Bottom of the lowest band, from local energies, in a tetragonal lattice with space group P4₂nm

A particle in the infinite continuum has H = −∇² + V, where

V = 0.8 C₁ + C₂ − 1.5 C₃
C₁ = sin 2z
C₂ = cos x cos z + cos y cos z
C₃ = sin x sin y cos z

The coordinates are the phases bᵢ·r of the cell's reciprocal basis, so ∇² = ∂x² + ∂y² + 0.25∂z², with energies in units of ħ²b₁²/2m. Reciprocal vectors G = (h, j, l) have integer entries, and |G|² = h² + j² + 0.25l². Bound the least energy E₀, which is measured from V's mean.

Bounds are rounded outwards (lower ones down, upper ones up). Percentages come from the printed numbers.

Term by term V ≥ −(0.8×1 + 1×2 + 1.5×1) = −4.3, and subdividing the cell proves V ≥ v = −2.58. To improve on E₀ ≥ −2.58, write H = (∇ + ∇S)†·(∇ + ∇S) + ε, with S real and periodic. Here ε = V + ∇²S − |∇S|² is the local energy of exp(−S). The first term is nonnegative and annihilates exp(−S), so min ε ≤ E₀ ≤ max ε (Barta).

Build S from C₁, C₂ and C₃. Each symmetrized wave C below has −∇²C = tC, so its coefficient in ∇Cᵢ·∇Cⱼ is that in CᵢCⱼ times (tᵢ + tⱼ − t)/2.

wave | t | size at most
C₁ | 1 | 1
C₂ | 1.25 | 2
C₃ | 2.25 | 1
C₄ = cos 2z | 1 | 1
C₅ = cos x sin z + cos y sin z | 1.25 | 2
C₆ = cos x cos y | 2 | 1
C₇ = sin x sin y sin z | 2.25 | 1
C₈ = cos x cos y cos 2z | 3 | 1
C₉ = cos x sin 3z + cos y sin 3z | 3.25 | 2
C₁₀ = cos 2x + cos 2y | 4 | 2
C₁₁ = cos 4z | 4 | 1
C₁₂ = sin x sin y sin 3z | 4.25 | 1
C₁₃ = sin 2x sin y + sin x sin 2y | 5 | 2
C₁₄ = cos 2x cos 2z + cos 2y cos 2z | 5 | 2
C₁₅ = sin 2x sin y cos 2z + sin x sin 2y cos 2z | 6 | 2
C₁₆ = cos 2x cos 2y | 8 | 1
C₁₇ = cos 2x cos 2y cos 2z | 9 | 1

C₁² = 1/2 − (1/2) C₁₁, so |∇C₁|² = 1/2 + (1/2) C₁₁
C₁C₂ = (1/2) C₅ + (1/2) C₉, so ∇C₁·∇C₂ = (1/4) C₅ − (1/4) C₉
C₁C₃ = (1/2) C₇ + (1/2) C₁₂, so ∇C₁·∇C₃ = (1/4) C₇ − (1/4) C₁₂
C₂² = 1/2 + (1/2) C₄ + C₆ + C₈ + (1/4) C₁₀ + (1/4) C₁₄, so |∇C₂|² = 5/8 + (3/8) C₄ + (1/4) C₆ − (1/4) C₈ − (3/16) C₁₀ − (5/16) C₁₄
C₂C₃ = (1/4) C₁₃ + (1/4) C₁₅, so ∇C₂·∇C₃ = −(3/16) C₁₃ − (5/16) C₁₅
C₃² = 1/8 + (1/8) C₄ − (1/8) C₁₀ − (1/8) C₁₄ + (1/8) C₁₆ + (1/8) C₁₇, so |∇C₃|² = 9/32 + (7/32) C₄ − (1/32) C₁₀ + (1/32) C₁₄ − (7/32) C₁₆ − (9/32) C₁₇

For S = s₁C₁ + s₂C₂ + s₃C₃, ε has mean −0.5 s₁² − 0.625 s₂² − 0.28125 s₃², and its terms include C₁ times 0.8 − s₁, C₂ times 1 − 1.25 s₂ and C₃ times −1.5 − 2.25 s₃.

The coefficients 0.8, 0.8 and −2/3 would make ∇²S cancel V. Tuned for a term-by-term estimate, S = 0.24 C₂ − 0.66 C₃ gives
ε = −0.1585125 + 0.8 C₁ + 0.7 C₂ − 0.015 C₃ − 0.1168875 C₄ − 0.0144 C₆ + 0.0144 C₈ + 0.0244125 C₁₀ − 0.0594 C₁₃ + 0.0043875 C₁₄ − 0.099 C₁₅ + 0.0952875 C₁₆ + 0.1225125 C₁₇.
The waves add up to at most 2.9529 in size, so E₀ ≥ −3.112, which is no better than v.

Tuned for the true minimum, S = 0.4 C₁ + 0.45 C₂ − 0.43 C₃ gives
ε = −0.258565625 + 0.4 C₁ + 0.4375 C₂ − 0.5325 C₃ − 0.116384375 C₄ − 0.09 C₅ − 0.050625 C₆ + 0.086 C₇ + 0.050625 C₈ + 0.09 C₉ + 0.043746875 C₁₀ − 0.08 C₁₁ − 0.086 C₁₂ − 0.0725625 C₁₃ + 0.057503125 C₁₄ − 0.1209375 C₁₅ + 0.040446875 C₁₆ + 0.052003125 C₁₇.
At (π/2, π/2, 0), ε ≈ −1.098, and subdivision proves −1.192 ≤ ε ≤ 1.12 everywhere.

Since min ε is concave in S, it can be maximized numerically, and then proved by subdivision. The listed waves join S in order of their terms' sizes in the last ε above. The shortfall is measured from the upper end of −0.7898 ≤ E₀ ≤ −0.7897, which Ritz's method and a Schur complement give in 610 fully symmetric functions (the ground state is positive, so it has that symmetry).

waves in S | rounded coefficients of C₁, C₂, C₃ | E₀ ≥ | relative shortfall | time
C₁, C₂ and C₃ | 0.40, 0.46, −0.43 | −1.187 | 50% | 0.1 s
+ C₅, C₁₅ | 0.39, 0.54, −0.51 | −1.118 | 42% | 0.2 s
+ C₄, C₉, C₁₃ | 0.50, 0.56, −0.52 | −1.030 | 30% | 1.7 s
+ C₇, C₁₀, C₁₁, C₁₂, C₁₄ | 0.54, 0.60, −0.52 | −0.929 | 18% | 2.7 s
+ C₆, C₈, C₁₆, C₁₇ | 0.52, 0.61, −0.54 | −0.892 | 13% | 0.6 s
+ 17 more from the previous row's ε | 0.58, 0.65, −0.57 | −0.850 | 7.6% | 1.2 s

Add one wave to C₁, C₂ and C₃ and optimize again, for six of the 14 others. C₄ with a rounded coefficient of −0.021 gives E₀ ≥ −1.164 (removing 5.8% of the shortfall), C₁₃ with −0.0065 gives −1.156 (7.8%), C₁₄ with 0.017 gives −1.154 (8.3%) and C₁₅ with −0.014 gives −1.129 (15%). C₅ and C₉ each remove little or nothing.

Second-order perturbation theory gives −0.8²×(1/2)/1 − 1²×(1/2)/1.25 − 1.5²×(1/8)/2.25 ≈ −0.8450, which is provably too low, by about 7.0% of |E₀|.